Moment hierarchy for a Kitaev–Γ-type model on the hyperhoneycomb lattice, K = (1, 1), Γ = 0.5

Spins 1/2 with Pauli matrices σ = (X, Y, Z) sit on the infinite hyperhoneycomb lattice (the three-coordinated net (10,3)-b). Its 3D cell has four sites (A1 to A4), and A4(1,0,−1) is A4 shifted by (1,0,−1) cells. Each cell's six bonds form two symmetry classes:
class 1, K₁ = 1: x-bonds A1–A4, A2–A3 (making dimers)
class 2, K₂ = 1: y-bonds A1–A2, A3–A4(1,0,−1); z-bonds A1–A2(0,1,0), A3–A4(0,0,−1) (making chains)
H = Σ K σᵞᵢσᵞⱼ + Γ Σ (σᵅᵢσᵝⱼ + σᵝᵢσᵅⱼ) counts each bond once, with Γ = 0.5. Here γ is the bond's own axis, and α and β are the other two. Bound the ground-state energy per site, e.

Bounds and proved ranges are rounded outwards (lower ends down, upper ends up). Gaps and percentages come from the printed numbers.

Let k₁, k₂ be the means of ⟨σᵞσᵞ⟩ over each class and g₁, g₂ those of ⟨σᵅσᵝ + σᵝσᵅ⟩ over each class. Then e = 0.5 k₁ + k₂ + 0.25 g₁ + 0.5 g₂. A symmetry that permutes the bonds' axes permutes X, Y and Z with them, by a rotation that includes time reversal if the permutation is odd. One bond is diagonal in Bell states, with levels −1, −1, 0, 2. Term by term, e ≥ −(3/2) × 1 = −1.5000.

Any state bounds e from above. These repeat a unit along the given cell vectors, perhaps with commuting or disjoint gates on top, so that interval arithmetic can evaluate them on the infinite lattice.
optimized unit | repeated by | e ≤
four unentangled spins | (1,0,0) (0,1,0) (0,0,1) | −1 + 10⁻⁶
four spins with 6 commuting gates exp(−iθSᶻSᶻ), one a bond, in local axes | (1,0,0) (0,1,0) (0,0,1) | −1.0305
one 16-site cluster | (2,1,−1) (1,−1,0) (0,1,1) | −1.0241
one 16-site cluster joined by four 4-site gates | (2,0,−1) (1,1,0) (1,−1,1) | −1.0331

The matrix ⟨P†Q⟩ over any list of operators is positive semidefinite in every state. A ground state averaged over symmetries keeps its energy, so entries can be equated under translations and 8 point operations, and many vanish or coincide by spin symmetries and time reversal. Optimizing over the remaining entries, or moments, is a semidefinite program, whose dual certificate is verified in interval arithmetic. The list is centred on A1, with 1 included, and reach is the sum of an operator's sites' distances from the centre, in bonds. For example, with A1, A4, A2, A2(0,1,0) as sites 0 to 3, the matrix's real part includes
P \ Q | X₀ | X₁ | Y₃ | iZ₀Y₂ | iZ₀Z₁
X₀ | 1 | k₁ | (1/2)g₂ | k₂ | (1/2)g₁
X₁ | k₁ | 1 | ⟨X₁Y₃⟩ | 0 | (1/2)g₁
Y₃ | (1/2)g₂ | ⟨X₁Y₃⟩ | 1 | 0 | 0
iZ₀Y₂ | k₂ | 0 | 0 | 1 | ⟨Z₁Y₂⟩
iZ₀Z₁ | (1/2)g₁ | (1/2)g₁ | 0 | ⟨Z₁Y₂⟩ | 1

rung | operators added (how many) | moments | e ≥ | relative gap to −1.0331 | uncertified k₁, k₂, g₁, g₂ | seconds
1 | X, Y, Z to reach 1 (12); H's own bond strings to reach 1 (9) | 9 | −1.1387 | 10% | −0.56, −0.56, −0.39, −0.39 | <0.1
2 | X, Y, Z to reach 3 (66); H's own bond strings to reach 3 (27) | 211 | −1.1387 | 10% | −0.56, −0.56, −0.39, −0.39 | <0.1
3 | other Pauli strings on bonds to reach 3 (54) | 327 | −1.0879 | 5.3% | −0.50, −0.50, −0.45, −0.45 | 0.1
4 | products of spins two steps apart to reach 2 (81) | 716 | −1.0684 | 3.4% | −0.48, −0.48, −0.47, −0.47 | 0.3
5 | three-spin products to reach 3 (243) | 1346 | −1.0566 | 2.3% | −0.46, −0.46, −0.50, −0.50 | 2
6 | H's own bond strings to reach 5 (63); other Pauli strings on bonds to reach 7 (270); three-spin products to reach 5 (324) | 6156 | −1.0534 | 2.0% | −0.45, −0.45, −0.50, −0.50 | 64
Three-spin products live on connected triples.

Starting from rung 5's −1.0566, each group of operators is either dropped or extended by one shell, and the extensions' gains were used to choose rung 6:
operators | e ≥ if dropped | next reach (how many) | moments | e ≥ if extended
X, Y, Z | −1.0570 | 4 (138) | 2653 | −1.0564
H's own bond strings | −1.0566 | 5 (63) | 1943 | −1.0559
other Pauli strings on bonds | −1.0570 | 5 (126) | 2129 | −1.0543
products of spins two steps apart | −1.0572 | not run | – | –
three-spin products | −1.0684 | 5 (324) | 3132 | −1.0556
Dropping three-spin products costs most, 0.0118 or 50% of that rung's gap. Of the extensions that were run, that of other Pauli strings on bonds gains most, 0.0023 or 9.8% of that rung's gap. Adding other Pauli strings on bonds gained 0.0508 at first, but only 0.0004 of that is lost by dropping them now.

Rung 6 raises the −1.5000 found by hand to −1.0534, with a separate certificate that isn't printed. So −1.0534 ≤ e ≤ −1.0331, which is 0.0331 to 0.0534 below the unentangled state's −1. Diagonalizing 16 sites with periods (2,0,0) (1,0,−1) (0,2,0) gives an uncertified −1.0385. Minimizing and maximizing a mean under rung 5 and e ≤ −1.0331 bounds it too.
symmetry-averaged mean | rung 6, uncertified | best trial state | proved range
k₁ | −0.450 | −0.412 | −0.632 to −0.245
k₂ | −0.450 | −0.410 | −0.556 to −0.338
g₁ | −0.505 | −0.556 | not run
g₂ | −0.505 | −0.557 | −0.638 to −0.322

At other values of Γ, rung 5 and a state with commuting gates, its repeating unit and angles chosen afresh for each row, give these bounds, beside the rung's uncertified means:
Γ | e ≥ | e ≤ | relative gap | k₁ | k₂ | g₁ | g₂
−0.1 | −0.8351 | −0.7476 | 12% | −0.54 | −0.54 | 0.18 | 0.18
0.1 | −0.8351 | −0.7478 | 12% | −0.54 | −0.54 | −0.18 | −0.18
0.3 | −0.9234 | −0.8716 | 5.9% | −0.50 | −0.50 | −0.38 | −0.38
0.7 | −1.2185 | −1.2093 | 0.76% | −0.41 | −0.41 | −0.58 | −0.58
0.9 | −1.4019 | −1.4008 | 0.079% | −0.36 | −0.36 | −0.64 | −0.64
1.3 | −1.8163 | −1.8062 | 0.56% | −0.25 | −0.25 | −0.74 | −0.74